Ground-state phase diagram of the Ising model on the honeycomb lattice

The infinite honeycomb lattice consists of the integer points (x, y) with x − y not divisible by 3, with metric R² = x² + xy + y². Each site has a spin σ = ±1, and H = Σ J σᵢσⱼ, counting each pair once, with couplings labelled by symmetry class.

class | R² | example | pairs per site
1 | 1 | (1,0) to (0,1) | 3/2
5 | 9 | (−2,0) to (1,0) | 3
6 | 12 | (−2,0) to (0,2) | 3

Bound the ground-state energy per site, E₀, for all real J₁, J₅ and J₆.

With spatial averages C = ⟨σᵢσⱼ⟩, the energy per site is E = (3/2)J₁C₁ + 3J₅C₅ + 3J₆C₆. An inequality that holds in every state of a small cluster can be averaged over all the cluster's symmetry images. That makes it a linear constraint on these moments in any configuration, periodic or not. Below, a, b, c, … are the values on a cluster's sites, in order, and brackets give the classes of their pairs.

On the equilateral triangle a (2,−2), b (−2,0), c (0,2) [all pairs in class 6], ⟨(a+b+c)²⟩ = 3 + 6C₆ ≥ 1, as the sum is odd, so L₁ = 1 + 3C₆ ≥ 0.
On the equilateral triangle a (0,1), b (3,1), c (0,4) [all pairs in class 5], (a+b+c)² ≥ 1 gives L₂ = 1 + 3C₅ ≥ 0.
On a (2,1), b (0,−1), c (1,−1), d (1,0), e (2,0) [bc, cd, de, ea in class 1; ab in 6], one of a ≠ b, b = c, c = d, d = e, e = a must fail. Their failure rates obey (1 + C₆)/2 + 4(1 − C₁)/2 ≥ 1, or L₃ = 3 − 4C₁ + C₆ ≥ 0.
On a (1,0), b (1,−1), c (0,−1), d (2,1), e (2,0) [ab, bc, de, ea in 1; cd in 6], one of a ≠ b, b ≠ c, c ≠ d, d ≠ e, e ≠ a must fail. Their failure rates obey 4(1 + C₁)/2 + (1 + C₆)/2 ≥ 1, or L₄ = 3 + 4C₁ + C₆ ≥ 0.
On (1,0), (2,0), (0,1) [ab, ac in 1; bc in a further class 2, with R² = 3], (b+c−a)² ≥ 1 gives 1 − 2C₁ + C₂ ≥ 0. On a (2,0), b (0,1), c (3,1), d (0,2), e (2,3), f (0,4) [bd in 1; ab, ac, ce, ef in 2; ad, df in a further class 3, with R² = 4; cd, de in a further class 4, with R² = 7; ae, bc, bf, cf in 5; af, be in 6], ⟨(2b+c+f−a−d−e)²⟩ = 9 − 4C₁ + 12C₅ − 6C₆ − 10C₂ ≥ 1, so 4 − 2C₁ + 6C₅ − 3C₆ − 5C₂ ≥ 0. Adding these two with weights 5 and 1 cancels C₂ and leaves 9 − 12C₁ + 6C₅ − 3C₆ ≥ 0, or L₅ = 3 − 4C₁ + 2C₅ − C₆ ≥ 0.
On (1,0), (2,0), (0,1) [ab, ac in 1; bc in 2], (a+b+c)² ≥ 1 gives 1 + 2C₁ + C₂ ≥ 0. On a (2,0), b (0,1), c (3,1), d (0,2), e (2,3), f (0,4) [bd in 1; ab, ac, ce, ef in 2; ad, df in 3; cd, de in 4; ae, bc, bf, cf in 5; af, be in 6], ⟨(2b+c+d+f−a−e)²⟩ = 9 + 4C₁ + 12C₅ − 6C₆ − 10C₂ ≥ 1, so 4 + 2C₁ + 6C₅ − 3C₆ − 5C₂ ≥ 0. Adding these two with weights 5 and 1 cancels C₂ and leaves 9 + 12C₁ + 6C₅ − 3C₆ ≥ 0, or L₆ = 3 + 4C₁ + 2C₅ − C₆ ≥ 0.
On a (3,−1), b (1,0), c (2,0), d (−1,1), e (0,1), f (2,1), g (0,2), k (1,2), l (1,3), add these lines, whose means follow the arrows:
  −6(ac + bc + be + cf + de + eg + fk + gk + kl) → −54C₁
  −10(ag + bl + df) → −30C₅
  12(ad + al + dl) → 36C₆
  5(bf + bg + fg) + 3(ce + ck + ek) − 4(ab + af + bd + dg + fl + gl) → 0, in class 2
Over 2⁹ states the least sum is −48, so L₇ = 8 − 9C₁ − 5C₅ + 6C₆ ≥ 0.
On the sites of L₇, add:
  6(ac + bc + be + cf + de + eg + fk + gk + kl) → 54C₁
  −10(ag + bl + df) → −30C₅
  12(ad + al + dl) → 36C₆
  5(bf + bg + fg) + 3(ce + ck + ek) − 4(ab + af + bd + dg + fl + gl) → 0, in class 2
Over 2⁹ states the least sum is −48, so L₈ = 8 + 9C₁ − 5C₅ + 6C₆ ≥ 0.

These, with the obvious 1 − C₅ ≥ 0 and 1 − C₆ ≥ 0, enclose a polytope with 10 vertices. As E is linear, its least value at a vertex bounds E₀ from below.

vertex | k with Lₖ = 0 | C₁ | C₅ | C₆ | E
I | 3, 5, 7 | 1 | 1 | 1 | (3J₁ + 6J₅ + 6J₆)/2
II | 4, 6, 8 | −1 | 1 | 1 | (6J₅ + 6J₆ − 3J₁)/2
III | 2, 5 | 1/3 | −1/3 | 1 | (J₁ − 2J₅ + 6J₆)/2
IV | 2, 6 | −1/3 | −1/3 | 1 | (6J₆ − J₁ − 2J₅)/2
V | 1, 7 | 1/9 | 1 | −1/3 | (J₁ + 18J₅ − 6J₆)/6
VI | 1, 8 | −1/9 | 1 | −1/3 | (18J₅ − J₁ − 6J₆)/6
VII | 1, 2, 3, 5 | 2/3 | −1/3 | −1/3 | J₁ − J₅ − J₆
VIII | 1, 2, 4, 6 | −2/3 | −1/3 | −1/3 | −J₁ − J₅ − J₆
IX | 1, 3, 7 | 2/3 | 0 | −1/3 | J₁ − J₆
X | 1, 4, 8 | −2/3 | 0 | −1/3 | −J₁ − J₆

Periodic structures realize these:
I: σ = +1 everywhere.
II: σ = −1 only where x − y ≡ 1 mod 3 (2-site cell).
III: σ = −1 only where x − y ≡ 1, 2 mod 6 (4-site cell).
IV: σ = −1 only where x + y ≡ 0 mod 2 (4-site cell).
V: σ = +1 only where x + y ≡ 0 mod 3 (6-site √3×√3 cell).
VI: σ = −1 only at (0,1), (0,2), (1,2), with periods (3,0), (0,3) (6-site √3×√3 cell).
VII: σ = −1 only where x − y ≡ 1, 2, 4, 5 mod 12 (8-site cell).
VIII: σ = −1 only where x − y ≡ 1, 4, 8, 11 mod 12 (8-site cell).
IX: σ = −1 only where x + y ≡ 0, 1, 2, 3 mod 8 (16-site cell).
X: σ = −1 only where 7x − y ≡ 1, 2, 5, 7, 11, 16, 20, 22 mod 24 (16-site cell).

As all 10 are realized, the bound is always exact. A realized vertex is a ground state wherever no adjacent vertex (in brackets) is lower, for example:
IV: 4J₅ ≥ J₁ (II), J₁ ≥ 0 (III), J₁ + 8J₆ ≤ 0 (VIII).
V: J₁ + 3J₆ ≥ 0 (I), J₁ ≤ 0 (VI), 5J₁ ≥ 18J₅ (IX).
VI: 3J₆ ≥ J₁ (II), J₁ ≥ 0 (V), 5J₁ + 18J₅ ≤ 0 (X).
VII: J₁ + 8J₅ + 8J₆ ≥ 0 (I), 8J₆ ≥ J₁ (III), J₁ ≤ 0 (VIII), J₅ ≥ 0 (IX).
VIII: 8J₅ + 8J₆ ≥ J₁ (II), J₁ + 8J₆ ≥ 0 (IV), J₁ ≥ 0 (VII), J₅ ≥ 0 (X).
IX: J₁ + 6J₅ + 8J₆ ≥ 0 (I), 18J₅ ≥ 5J₁ (V), J₅ ≤ 0 (VII).
X: 6J₅ + 8J₆ ≥ J₁ (II), 5J₁ + 18J₅ ≥ 0 (VI), J₅ ≤ 0 (VIII).

The last table starts from the box in which each moment has its own range, and admits the Lₖ by cluster size. It counts the region's vertices and those that a structure realizes. The searches whose results were kept took 0.9 s.

inequalities | vertices | realized | relative volume
none | 8 | 2 | 3.45
up to 3 sites | 8 | 2 | 1.53
up to 5 sites | 8 | 4 | 1.28
up to 6 sites | 8 | 6 | 1.11
up to 9 sites | 10 | 10 | 1.00